One proton and three neutrons in the 0f7/2 shell with J = 0 and J = 1 pairing: bounds on the lowest I = 3, T = 1 level

One proton and three neutrons occupy one j = 7/2 orbit, a finite basis of 16 states, as in the simplest model of ⁴⁴Sc on a ⁴⁰Ca core. In MeV,
H = −n₀ − n₁,
where n_J counts the pairs of angular momentum J = 0, …, 7 (isospin 1 for even J, 0 for odd). Bound E, the lowest of the five levels with total spin I = 3 and isospin T = 1.

Bounds are rounded outwards (lower ones down, upper ones up). Gaps and percentages come from the printed numbers.

⟨H⟩ depends only on the mean n_J ≥ 0, so minimizing it under any conditions that every state obeys bounds E from below. There are 4·3/2 = 6 pairs, so E ≥ 6·(−1) = −6. Written as a sum over pairs, T² fixes Y = n₀ + n₂ + n₄ + n₆ at T(T + 1)/2 + 3·4·2/8 = 4. Likewise I² fixes X = 2 n₁ + 6 n₂ + 12 n₃ + 20 n₄ + 30 n₅ + 42 n₆ + 56 n₇ at I(I + 1) + 4·2·j(j + 1) = 12 + 126 = 138. These sum rules give −3.39, at n₀ = 71/21, n₆ = 13/21 and n₇ = 2.

The square of the rank-k multipole operator (k = 2, …, 7) can't be negative. Recoupled into pairs, it is G_k = 4 + 2 Σ R_k(J) n_J ≥ 0, with R_k(J) = −8(−1)^J{7/2 7/2 J; 7/2 7/2 k} (a 6j symbol). The isovector one (k ≥ 1) is G′_k = 12 + 2 (Σ_(J even) − 3 Σ_(J odd)) R_k(J) n_J ≥ 0. The SO(5) quasi-spin Casimir gives n₀ = [(4 − v)(18 − v)/4 + t(t + 1) − 2]/8 at seniority v and reduced isospin t. State counting allows (v, t) = (2, 0) and (4, 1), with n₀ = 3/4 and 0, so n₀ ≤ 3/4.

Of these 14 inequalities the minimum violates five. Each step imposes the violated one that raises the bound most. Only the closest runners-up are named, and bounds come from the unrounded minima.
1. Imposing n₀ ≤ 3/4 gives E ≥ −2.75, at n₀ = 3/4, n₁ = 2, n₄ = 5/44 and n₆ = 69/22. In its place, G₃ (which was −2.6) would give −2.83, G₅ (which was −2.8) would give −3.00 and G₇ (which was −2.8) would give −3.19.
2. G₃ = 4 − (462 n₀ + 286 n₁ + 22 n₂ − 186 n₃ − 202 n₄ + 6 n₅ + 238 n₆ − 98 n₇)/231 is −3.11 there. Imposing G₃ ≥ 0 gives E ≥ −2.26, at n₀ = 3/4, n₁ ≈ 1.51, n₄ ≈ 1.32, n₆ ≈ 1.93 and n₇ ≈ 0.490.
Now all 14 hold. The linear program's multipliers give a certificate, in which no term after the first is negative in this sector. Using Σ n_J = 6,
H = −827/366 + (21/61) n₂ + (33/61) n₃ + (26/61) n₅ + (50/183) (3/4 − n₀) + (77/488) G₃ + (77/183) (Y − 4) + (5/366) (X − 138) ≥ −827/366.
Leaving out one group at a time, the linear program falls to −2.75 without the odd-rank G_k and to −2.39 without seniority, and can spare the G′_k or the even-rank G_k.

Trial states in this sector bound E from above. One of greatest G₂, with n_J ≈ 0.37, 0.41, 1.74, 0.45, 0.83, 0.15, 1.06, 0.99, gives E ≤ −0.77. The best I = 3, T = 1 vector in 33 determinants (20 ms), with n_J ≈ 0.25, 0.82, 0.80, 0.50, 1.45, 0.17, 1.50, 0.51, gives E ≤ −1.07. The best vector's excess of 1.19 MeV over −2.26 comes from the certificate's terms (multiplier times value in the unrounded state), led by (77/488)·2.75 for G₃ (36%), (21/61)·0.797 for n₂ (23%), (33/61)·0.502 for n₃ (23%), (50/183)·0.503 for (3/4 − n₀) (12%) and (26/61)·0.167 for n₅ (6%).

For O of the form a†a†a† (T1) or a†a†a (T2), the three-body terms of O†O + OO† ≥ 0 cancel, which leaves 37 matrix conditions on the n_J, of size ≤ 8. Step 2 violates nine, above all T2 at rank 3/2 and isospin 1/2. That one implies −50 n₀ − 72 n₁ + 128 n₂ + 76 n₃ + 16 n₄ + 145 n₅ − 4 n₆ + 7 n₇ ≥ 0, where step 2 has −129, and this cut alone gives −1.95. With all 37, a minimum (uncertified) has n_J ≈ 0.75, 1.10, 0.55, 0.00, 1.15, 0.22, 1.55, 0.67.
conditions | E ≥ | gap | time
sum rules | −3.39 | 305% | <1 ms
linear program | −2.26 | 157% | 1 ms
+ T1 | −2.26 | 157% | 20 ms
+ T2 | −1.86 | 104% | 50 ms
Gaps to the upper bound are shares of the 0.76 MeV of binding below −0.31, the mean energy of all T = 1 states. So −1.86 ≤ E ≤ −1.07 MeV, with the lower bound from the T2 row, whose own certificate isn't printed.

For 4 nucleons and I = 3, each isospin has its own value of Y, and so its own two lower bounds and upper bound:
T | levels | linear program | + T1, T2 | E ≤
0 | 2 | −2.26 | −1.83 | −0.88
1 | 5 | −2.26 | −1.86 | −1.07
The best trial state has T = 1, but these figures don't exclude T = 0 as the lowest.